Magnetization steps of spins 1/2 on a 13-site fragment of the face-centred cubic lattice

All 13 sites have spin s = 1/2. H = Σ J Sᵢ·Sⱼ over 28 bonds:
J = 1 on 1–3, 1–5, 1–6, 1–8, 2–4, 2–6, 2–7, 2–9, 3–5, 3–8, 4–7, 4–9, 5–8, 5–10, 5–12, 6–8, 6–9, 6–10, 6–11, 7–9, 7–11, 7–13, 8–10, 8–12, 9–11, 9–13, 10–12, 11–13
Bound the lowest energy E(S) of each total spin. With M the total Sᶻ, which M are provably the ground state's in H − hM?

Bounds on E(S) are rounded outwards (lower ones down, upper ones up), and the largest ε is rounded up. Gaps, steps and percentages come from the printed numbers.

The polarized state has E(13/2) = 28×0.25 = 7. A magnon Σ uᵢS⁻ᵢ lowers this by ε if εuᵢ = Σⱼ J sⱼ(uᵢ − uⱼ). Here Σⱼ J sⱼ is 2 on {1,2,10,11}, 1.5 on {3,4,12,13}, 2.5 on {5,7} and 3 on {6,8,9}, which leads to ε(ε² − (7/2)ε + 11/4)²(ε⁴ − 9ε³ + (109/4)ε² − (59/2)ε + 85/16)(ε⁴ − 12ε³ + (211/4)ε² − (401/4)ε + 1105/16) = 0. The largest ε is the top root of ε⁴ − 12ε³ + (211/4)ε² − (401/4)ε + 1105/16, just under 3.9602. Magnons are bosons whose hard cores and SᶻSᶻ repulsion (J > 0) only raise the energy, so E(13/2 − k) ≥ 7 − 3.9602k, and ε is the saturation field.

For S = 5/2, split H − (19/11)M into solvable pieces, whose minima add up to a lower bound. S(A) sums the spins on the sites A, and a ⊗ b → c gives the sizes of two spins and of their sum. M′ is a piece's own M:
  (7/44) S₁·S₃ − (7/44)M′ is least at 1/2 ⊗ 1/2 → 0: (7/44)×(−3/4) − (7/44)×0 = −21/176; likewise S₂·S₄, S₁₀·S₁₂ and S₁₁·S₁₃
  (2/11) S₁·S₆ − (2/11)M′ is least at 1/2 ⊗ 1/2 → 0: (2/11)×(−3/4) − (2/11)×0 = −3/22; likewise S₂·S₆, S₆·S₁₀ and S₆·S₁₁
  (23/132) S₅·S(1,3,10,12) is least at 1/2 ⊗ 2 → 3/2: (23/132)×(−3/2) = −23/88; likewise S₇·S(2,4,11,13)
  (1/6) S₆·S(1,2) − (1/4)M′ is least at 1/2 ⊗ 1 → 1/2: (1/6)×(−1) − (1/4)×(1/2) = −7/24; likewise S₆·S(1,11), S₆·S(2,10) and S₆·S(10,11)
  (5/11) S₈·S(3,12) − (15/22)M′ is least at 1/2 ⊗ 1 → 1/2: (5/11)×(−1) − (15/22)×(1/2) = −35/44; likewise S₉·S(4,13)
  (1/33) S₈·S(3,6,12) is least at 1/2 ⊗ 3/2 → 1: (1/33)×(−5/4) = −5/132; likewise S₉·S(4,6,13)
  (43/264) S(1,3,5)² − (4/11)M′ is least at spin 1/2: (43/264)×(3/4) − (4/11)×(1/2) = −21/352; likewise S(2,4,7)², S(5,10,12)² and S(7,11,13)²
  (1/132) S(1,3,8)² − (1/44)M′ is least at spin 1/2: (1/132)×(3/4) − (1/44)×(1/2) = −1/176; likewise S(2,4,9)², S(8,10,12)² and S(9,11,13)²
  (8/33) S(1,6,8)² is least at spin 1/2: (8/33)×(3/4) = 2/11; likewise S(2,6,9)², S(6,8,10)² and S(6,9,11)²
  (1/4) S(1,3,5,8)² − (1/2)M′ is least at spin 0: (1/4)×0 − (1/2)×0 = 0; likewise S(2,4,7,9)², S(5,8,10,12)² and S(7,9,11,13)²
Bonds in several pieces get their full J: 1/2 + 43/132 + 7/44 + 1/66 = 1 on 1–3; 1/2 + 43/132 + 23/132 = 1 on 1–5, 3–5; 16/33 + 2/11 + 2×1/6 = 1 on 1–6; 1/2 + 16/33 + 1/66 = 1 on 1–8; 1/2 + 5/11 + 1/33 + 1/66 = 1 on 3–8; 2×1/2 = 1 on 5–8; 2×16/33 + 1/33 = 1 on 6–8 (and bonds equivalent by symmetry). The pieces' fields total 1/2 + 4/11 + 2×1/4 + 2/11 + 7/44 + 1/44 = 19/11 on 1, 2, 10, 11; 15/22 + 1/2 + 4/11 + 7/44 + 1/44 = 19/11 on 3, 4, 12, 13; 2×1/2 + 2×4/11 = 19/11 on 5, 7; 4×1/4 + 4×2/11 = 19/11 on 6; 15/22 + 2×1/2 + 2×1/44 = 19/11 on 8, 9. Subtract the squares' s(s+1) terms, 591/88. The sum is −4×21/176 − 4×3/22 − 2×23/88 − 4×7/24 − 2×35/44 − 2×5/132 − 4×21/352 − 4×1/176 + 4×2/11 − 591/88 = −1403/132, so at M = S, E(S) ≥ −1403/132 + (19/11)S.

A moment bound minimizes ⟨H⟩ requiring only ⟨O†O⟩ ≥ 0 for spin polynomials O of a given degree (at degree 3, scalars and vectors on connected sites), and that S² acts as S(S+1) in the moments used. From degree 2 it also uses two facts about a sector's lowest state: ⟨[H, Sᵢ·Sⱼ×Sₖ]⟩ = 0, and ⟨[O, [H, O]]⟩ ≥ 0 for O = Σ c Sᵢ·Sⱼ. At S = 5/2 the sizes are 23 (<0.1 s), 426 (0.6 s) and 1786 (4 s) moments. Certified bounds on E(S), with the pieces retuned for each S:
S | multiplets | magnons ≥ | pieces ≥ | degree 1 ≥ | degree 2 ≥ | degree 3 ≥ | trial ≤
11/2 | 12 | 3.039 | 2.779 | −3.592 | 3.039 | 3.039 | 3.040
9/2 | 65 | −0.921 | −1.235 | −6.192 | −0.134 | −0.071 | −0.069
7/2 | 208 | −4.881 | −4.237 | −8.129 | −2.662 | −2.590 | −2.584
5/2 | 429 | −8.841 | −6.311 | −9.298 | −4.539 | −4.429 | −4.416
3/2 | 572 | −12.801 | −7.750 | −9.709 | −5.744 | −5.685 | −5.676
1/2 | 429 | −16.762 | −7.750 | −9.727 | −5.970 | −5.862 | −5.851

Relative to the spectrum's width, about 7 + 5.851 = 12.851, the worst gaps to the trial energies are 85% for magnons (at S = 1/2), 16% for pieces (at S = 3/2), 52% for degree 1 (at S = 11/2), 0.96% for degree 2 (at S = 5/2) and 0.10% for degree 3 (at S = 5/2).

M = S is lowest wherever its trial energy − hS is below the lower bound − hS′ of every other spin S′. That proves these steps below saturation:
  M = 1/2 between h = 0 and −5.685 + 5.851 = 0.166
  M = 3/2 between h = −5.676 + 5.862 = 0.186 and −4.429 + 5.676 = 1.247
  M = 5/2 between h = −4.416 + 5.685 = 1.269 and −2.59 + 4.416 = 1.826
  M = 7/2 between h = −2.584 + 4.429 = 1.845 and −0.071 + 2.584 = 2.513
  M = 9/2 between h = −0.069 + 2.59 = 2.521 and 3.039 + 0.069 = 3.108
  M = 11/2 between h = 3.04 + 0.071 = 3.111 and 7 − 3.04 = 3.96
The widest of these, at 3/13 of the full M, spans 27% of the saturation field.